Bounds on the magnetization curve of the mixed-spin (1/2, 3/2) Heisenberg antiferromagnet on the three-dimensional Lieb lattice

Spins 1/2 (A sites) and 3/2 (B sites) sit on the infinite three-dimensional Lieb lattice (a simple cubic lattice with an extra site on every bond). Its 3D cell has four sites (A, B1 to B3), and B1(0,1,0) is B1 shifted by (0,1,0) cells. Each cell's six bonds are equivalent, with J = 1: A–B1, A–B1(0,1,0), A–B2, A–B2(0,0,1), A–B3, A–B3(−1,0,0).
H = Σ J Sᵢ·Sⱼ − h Σ Sᶻᵢ counts each bond once, with ħ = 1. Bound the ground-state energy per site e at every h ≥ 0, and the field h* at which all spins become polarized.

Decimal bounds and ranges are rounded outwards (lower ends down, upper ends up). Gaps come from the rounded bounds.

Let c be the mean of ⟨S·S⟩ over the bonds, and m that of ⟨Sᶻ⟩, which by site letter is m = (1/4)m(A) + (3/4)m(B). Then e = (3/2)c − hm. A piece with total spin T has Tᶻ ≤ T, so any rising line under its levels, plotted against T, is an operator inequality in Tᶻ. Averaged over the piece's symmetry copies, it holds for these means in any state. S₁, S₂, … are a piece's spins as listed, and a sum of spins shares its letter with its quantum number.

The bond A–B1 has levels −5/4, 3/4 at T = 1, 2, so c ≥ max[−5/4, 2m(A) + 2m(B) − 13/4].
(a) On the six-arm star {A, B1, B2, B3, B1(0,1,0), B2(0,0,1), B3(−1,0,0)}, K = S₂+…+S₇ and T = S₁+K give S₁·K = (1/2)T(T+1) − (1/2)K(K+1) − 3/8. Its lowest level for each T is −1, −3/2, −2, −5/2, −3, −7/2, −4, −9/2, −5, 9/2 at T = 1/2, 3/2, 5/2, 7/2, 9/2, 11/2, 13/2, 15/2, 17/2, 19/2, and Tᶻ averages to m(A) + 6m(B). So
  6c ≥ max[−5, (19/2)m(A) + 57m(B) − 343/4].

Minimizing e under these, with c ≤ 3/4, |m(A)| ≤ 1/2 and |m(B)| ≤ 3/2, gives a broken line:
h | optimal c | optimal m(A), m(B) | e ≥
0 to 76/7 | −5/6 | −1/4, 35/24 | −5/4 − (33/32)h
above 76/7 | 3/4 | 1/2, 3/2 | 9/8 − (5/4)h
As e is concave in h, and its slope is at least −5/4, only the corners need proof, each by a positive combination of the inequalities:
  h = 0: e = (3/2)c ≥ −5/4
  h = 76/7: e = (57/70)(c − 2m(A) − 2m(B)) + (2/35)(12c − 19m(A) − 114m(B)) ≥ −741/280 − 49/5 = −697/56

Trial states give upper bounds. In the cone state the spins have azimuth 0° at A, 180° at B1, 180° at B2, 180° at B3 in every cell, and one polar angle θ. So e ≤ −(9/8) sin²θ + (9/8) cos²θ − (5/4)h cos θ, which is least at cos θ = (5/18)h, up to 1.
State 1 has A down and the rest up: c = −3/4 and m = 1, so e ≤ −9/8 − h.
State 2 has all spins up: c = 3/4 and m = 5/4, so e ≤ 9/8 − (5/4)h.

The pieces are added one at a time below. Gaps are relative to 1.125, the size of the trial energy at h = 0. The last column is what the inequalities allow once e is at most the trial energy, before that is rounded.
h | e ≥ from bonds | with (a) | e ≤ | gap | m over its saturated value
0 | −1.875 | −1.250 | −1.125 (state 1) | 11% | ≤ 0.84
2 | −3.875 | −3.313 | −3.125 (state 1) | 17% | 0.75 to 0.85
4 | −5.875 | −5.375 | −5.125 (state 1) | 22% | 0.77 to 0.86
6 | −7.875 | −7.438 | −7.125 (state 1) | 28% | 0.78 to 0.88
8 | −9.875 | −9.500 | −9.125 (state 1) | 33% | 0.78 to 0.93
10 | −11.875 | −11.563 | −11.375 (state 2) | 17% | 0.81 to 1.00

Above h = 76/7 the lower bound equals the polarized state's energy, so h* ≤ 76/7. The cone is lower than that state up to h = 18/5. Small tilts εu, with u = 9, −1, −1, −1 on A, B1, B2, B3, do better. As Σ(uᵢ − uⱼ)² is 600, they change a cell's energy by ε²/2 times hΣSᵢuᵢ² − ΣJSᵢSⱼ(uᵢ − uⱼ)² = 45h − 450, which is negative for h < 10. So 10.000 ≤ h* ≤ 10.858.